The second gap of the optical superlattice −cos 2x + cos 8x

An atom on the infinite line has H = −d²/dx² + V with V = −cos 2x + cos 8x, of period π, in recoil units. Bound the gap between bands 2 and 3.

Bounds are rounded outwards (lower ones down, upper ones up). Percentages, and bounds on the gap for this V, come from the printed numbers.

V is even, so by Floquet theory gap n lies between the levels aₙ and bₙ that grow out of cos nx and sin nx. Here they are a₂ and b₂, of period π. Subdividing the period proves V ≥ v = −1.73, against −2 from the amplitudes alone.

a₂ is the second level among 1, cos 2x, cos 4x, …, where
V × 1 = −cos 2x + cos 8x
V cos 2x = −0.5 − 0.5 cos 4x + 0.5 cos 6x + 0.5 cos 10x
V cos 4x = −0.5 cos 2x + 0.5 cos 4x − 0.5 cos 6x + 0.5 cos 12x
Twice the mean of f(H − E)g, for f and g up to cos 4x, is the matrix

  [−2E, −1, 0]
  [−1, 4 − E, −0.5]
  [0, −0.5, 16.5 − E]

At E = 4.102 its pivots in Gaussian elimination (exact in sign) are −8.20, 0.0199 and −0.170. As two are negative, min–max gives a₂ < 4.102. On the omitted waves H − E ≥ q² + v − E, where q ≥ 6 is the wave number. So the Schur complement is at least the matrix minus Σ uuᵀ/(q² + v − E), with u each wave's column of couplings. For the lower bound take E = 4.091:

omitted | u | denominator
cos 6x | (0, 0.5, −0.5) | 36 − 1.73 − 4.091 = 30.179
cos 8x | (1, 0, 0) | 64 − 1.73 − 4.091 = 58.179
cos 10x | (0, 0.5, 0) | 100 − 1.73 − 4.091 = 94.179
cos 12x | (0, 0, 0.5) | 144 − 1.73 − 4.091 = 138.179

The entries that change are
(1, 1): −8.182 − 1/58.179 ≈ −8.199188
(2, 2): −0.091 − 0.25/30.179 − 0.25/94.179 ≈ −0.101938
(2, 3): −0.5 + 0.25/30.179 ≈ −0.491716
(3, 3): 12.409 − 0.25/30.179 − 0.25/138.179 ≈ 12.398907

The pivots become −8.20, 0.0200 and 0.325. As only one is negative, a₂ ≥ 4.091.

b₂ is the lowest level among sin 2x, sin 4x, sin 6x, …, where
V sin 2x = −0.5 sin 4x − 0.5 sin 6x + 0.5 sin 10x
V sin 4x = −0.5 sin 2x − 0.5 sin 4x − 0.5 sin 6x + 0.5 sin 12x
V sin 6x = −0.5 sin 2x − 0.5 sin 4x − 0.5 sin 8x + 0.5 sin 14x
Up to sin 6x the matrix is

  [4 − E, −0.5, −0.5]
  [−0.5, 15.5 − E, −0.5]
  [−0.5, −0.5, 36 − E]

At E = 3.97 its pivots are 0.0300, 3.20 and −0.712. As one is negative, b₂ < 3.97. For the lower bound take E = 3.967:

omitted | u | denominator
sin 8x | (0, 0, −0.5) | 64 − 1.73 − 3.967 = 58.303
sin 10x | (0.5, 0, 0) | 100 − 1.73 − 3.967 = 94.303
sin 12x | (0, 0.5, 0) | 144 − 1.73 − 3.967 = 138.303
sin 14x | (0, 0, 0.5) | 196 − 1.73 − 3.967 = 190.303

The entries that change are
(1, 1): 0.033 − 0.25/94.303 ≈ 0.030349
(2, 2): 11.533 − 0.25/138.303 ≈ 11.531192
(3, 3): 32.033 − 0.25/58.303 − 0.25/190.303 ≈ 32.027398

The pivots become 0.0303, 3.29 and 0.611. As none is negative, b₂ ≥ 3.967.

So 0.121 ≤ a₂ − b₂ ≤ 0.135. With other numbers of waves in each sector:

waves | b₂ | a₂ | uncertainty/gap | time
2 | [3.966, 3.979] | [4.086, 4.122] | 39% | 5 ms
3 | [3.9671, 3.9699] | [4.091, 4.102] | 11% | 3 ms
4 | [3.9671, 3.9699] | [4.0919, 4.0948] | 4.6% | 4 ms
5 | [3.9672124, 3.9672173] | [4.0919, 4.0946] | 2.2% | 3 ms
6 | [3.96721252, 3.96721290] | [4.0920006, 4.0920045] | 0.0034% | 4 ms
7 | [3.96721252, 3.96721255] | [4.09200066, 4.09200098] | 0.00028% | 3 ms

The gap therefore lies in [0.12478811, 0.12478846].

Perturbatively, a₂ − b₂ is about twice the amplitude for scattering from wave number −2 to 2. Keeping only forward steps:
−2 → 0 → 2: (−0.5)×(−0.5)/4 ≈ 0.0625
Twice that is about 0.125, which is 1.00 times the true value.

Changing one amplitude:

amplitude of cos 8x | a₂ − b₂
−1 | [0.118, 0.119]
0 | [0.121, 0.122]
0.5 | [0.123, 0.124]
1 | [0.124, 0.125]
2 | [0.128, 0.129]
3 | [0.131, 0.132]